Two-dimensional H in a strip of width 7 and in an electric field of 0.1, odd in x: a lower bound from the local energy, built term by term

An electron moves in the xz plane at distance r from a nucleus of charge 1 fixed at the origin. An electric field of 0.1 is parallel to z. A hard wall confines it to −2 ≤ z ≤ 5. E is the lowest level that is odd in x. In atomic units
  H = −∇²/2 + V, with V = z/10 − 1/r.
A large variational calculation gives E ≈ −0.108191 (computed). The task is to prove a lower bound without a basis set.

The configurations are |z| ≤ r with −2 ≤ z ≤ 5. The lowest state is unique and has no nodes beyond those that its symmetry forces, so it is χ times a function of r and z, where χ = x. As ∇²χ = 0, ∇²(χf) = χΔf, where Δf = ∇²f + 2∇χ·∇f/χ. Then
  |∇r|² = 1, |∇z|² = 1, ∇r·∇z = z/r, Δr = 3/r, Δz = 0.

The local energy of φ = χ exp(−S) is
  W = Hφ/φ = V + ΔS/2 − |∇S|²/2.
For any state ψ of this form, integration by parts gives ⟨ψ|H − W|ψ⟩ = ∫|∇ψ − ψ∇φ/φ|²/2 ≥ 0, so E ≥ inf W (Barta's inequality). Here S must be finite inside the region. It may have cusps, but no kink across a line, which would add a delta function to W. W is concave in the coefficients of S, so optimizing them is a convex problem with one constraint for each configuration, and only a few constraints are active. Adding a multiple of f to S changes W at the rate Δf/2 − ∇S·∇f. It can raise the best bound by at most its coefficient times the sum of these rates, weighted by the active constraints' Lagrange multipliers. Limits are for ε → 0⁺. Where W diverges, the constraint is that its leading coefficient is not negative, and the rates are those of that coefficient. The rates use the printed coefficients. Multipliers and optimized values are only computed. The multipliers add up to 1, apart from those where W diverges, and negligible ones are left out. “Proved” means that W ≥ the bound, with its denominators cleared, was verified rigorously for all configurations by Bernstein subdivision. Proved bounds are rounded down, and the gaps and their percentages come from the bounds and E as printed.

Start with S = αr + βz + γ ln(2 + z) + δ ln(5 − z), for which
  W = (3α − 2)/(2r) − α²/2 + z/10 − γ/(2(2 + z)²) − δ/(2(5 − z)²) − (β + γ/(2 + z) − δ/(5 − z))²/2 − αz(β + γ/(2 + z) − δ/(5 − z))/r.
With δ = 0, γ = −0.5, β = 0.324 and α = 0.7, E ≥ −0.191 is proved, which leaves a gap of 0.083 to the computed E.
At the optimum, the active constraints are:
  (1) r = 1.27, z = 1.27 (along +z): multiplier 0.38
  (2) r = 1.17, z = −1.17 (along −z): multiplier 0.34
  (3) r = 1/ε + 0.2, z = −0.2 (far away, at 90° to +z): multiplier 0.28
  (4) r = 5, z = 5 − ε (at the wall, along +z): ε²W → −δ²/2 − δ/2, multiplier 0.025
Constraint (1) lies on r = z, where
  W = (3α − 2)/(2z) + z/10 − γ/(2(2 + z)²) − δ/(2(5 − z)²) − (α + β + γ/(2 + z) − δ/(5 − z))²/2.

Each new term comes from a scan of simple ones, with constants sized from the variational wave function. Every candidate in turn is added, with all the coefficients roughly optimized, and one is picked by how much of the gap it closes, with a penalty for a long Δf. The other candidates shown are sampled afterwards, favouring those that gain, but leaving out any that beat it or nearly tie. Pairs of the candidates shown are tried too, though some may be skipped. A pair is kept only if it looks clearly better than those tried that include the term picked and have no tiny coefficient. The search also tries dropping a term that it added earlier, or changing any constant in it. These tries are reported only when they are adopted.

Round 1. About 50 candidates are tried for a term ηf, including these:
  f = 1/(1 + r + z), Δf = −3/(r(1 + r + z)²) + 4/(1 + r + z)³ + 4z/(r(1 + r + z)³).
  f = z/(2 + r²), Δf = 8r²z/(2 + r²)³ − 12z/(2 + r²)².
  f = z²/(2 + r²), Δf = 2/(2 + r²) − 16z²/(2 + r²)² + 8r²z²/(2 + r²)³.
  f = r² − z², Δf = 6. It makes ε²W → −2η² at r = 1/ε, z = 0, so η = 0.
  f = ln(10 + r²), Δf = 8/(10 + r²) − 4r²/(10 + r²)².
  f = r²/(10 + r), Δf = 8/(10 + r) − 7r/(10 + r)² + 2r²/(10 + r)³.
  f = z²/(1 + r)², Δf = 2/(1 + r)² − 14z²/(r(1 + r)³) + 6z²/(1 + r)⁴.
With all the coefficients optimized again:
  f | rates at (1), (2), (3), (4) | weighted sum | best η | bound
  1/(1 + r + z) | 0.13, −1.3, 0, 0 | −0.39 | −0.18 | −0.165
  z/(2 + r²) | −0.44, 0.51, 0, 0 | 0.0062 | no gain (meaning under about 1% of what is left to gain)
  z²/(2 + r²) | −0.83, −0.88, 0, 0 | −0.61 | −0.16 | −0.142
  ln(10 + r²) | 0.13, 0.13, 0, 0 | 0.094 | 0.21 | −0.179
  r²/(10 + r) | 0.14, 0.13, −0.7, 0 | −0.099 | −0.067 | −0.185
  z²/(1 + r)² | −0.57, −0.63, 0, 0 | −0.43 | −0.23 | −0.143
Keep z²/(2 + r²), so that S = αr + βz + γ ln(2 + z) + δ ln(5 − z) + ηz²/(2 + r²).
With η = −0.16, δ = −0.2, γ = −0.84, β = 0.41 and α = 0.706, E ≥ −0.143 is proved, which leaves a gap of 0.035.
At the optimum, the active constraints are:
  (1) r = 1.71, z = 0.32 (at 79° to +z): multiplier 0.81
  (2) r = 1.42, z = −1.42 (along −z): multiplier 0.12
  (3) r = 1/ε, z = 0 (far away, at 90° to +z): W → −α²/2 − β²/2 − βγ/2 + βδ/5 − γ²/8 + γδ/10 − δ²/50 − γ/8 − δ/50, multiplier 0.05
  (4) r = 4, z = 4 (along +z): multiplier 0.02
Constraint (2) lies on r = −z, where
  W = (2 − 3α)/(2z) + z/10 − γ/(2(2 + z)²) + η/(2 + z²) − 8ηz²/(2 + z²)² + 4ηz⁴/(2 + z²)³ − δ/(2(5 − z)²) − (α − β − γ/(2 + z) − 2ηz/(2 + z²) + 2ηz³/(2 + z²)² + δ/(5 − z))²/2.

Round 2. About 50 candidates are tried for a term ζf, including these:
  f = z²/r, Δf = 2/r − 5z²/r³.
  f = z⁴/(1 + r), Δf = 12z²/(1 + r) − 11z⁴/(r(1 + r)²) + 2z⁴/(1 + r)³.
  f = 1/(1 + r + z).
  f = z⁴, Δf = 12z².
  f = z⁴/(1 + r)², Δf = 12z²/(1 + r)² − 22z⁴/(r(1 + r)³) + 6z⁴/(1 + r)⁴.
  f = r² − z². It makes ε²W → −2ζ² at r = 1/ε, z = 0, so ζ = 0.
With all the coefficients optimized again:
  f | rates at (1), (2), (3), (4) | weighted sum | best ζ | bound
  z²/r | 0.48, −2.7, 0, −1.5 | 0.035 | 0.019 | −0.141
  z⁴/(1 + r) | 0.21, −4.1, 0, −41 | −1.1 | −0.0095 | −0.135
  1/(1 + r + z) | 0.0904, −1.06, 0, 0.0297 | −0.053 | −0.13 | −0.137
  z⁴ | 0.59, −6.9, 0, −200 | −4.4 | −0.0016 | −0.138
  z⁴/(1 + r)² | 0.078, −2.1, 0, −7.7 | −0.34 | −0.040 | −0.132
Keep z⁴/(1 + r)², so that S = αr + βz + γ ln(2 + z) + δ ln(5 − z) + ηz²/(2 + r²) + ζz⁴/(1 + r)².
With ζ = −0.04, η = −0.2, δ = −0.7, γ = −0.88, β = 0.293 and α = 0.709, E ≥ −0.133 is proved, which leaves a gap of 0.025.

So far, S = 0.709r + 0.293z − 0.88 ln(2 + z) − 0.7 ln(5 − z) − 0.2z²/(2 + r²) − 0.04z⁴/(1 + r)²
gives E ≥ −0.133. The gap is 30% of the first one.

The search went further. Those steps are left out, as each gained little or was not proved, but they did lead to a better bound. The best one proved is E ≥ −0.1253, which leaves a gap of 0.017, and comes from
  S = 0.672r + 0.399z − 0.98 ln(2 + z) − 0.28 ln(5 − z) − 0.14z²/(2 + r²) − 0.05z⁴/(1 + r)² + 0.2 ln(20 + r² − z²) + 0.006z³ + 0.3z/(10 + r²).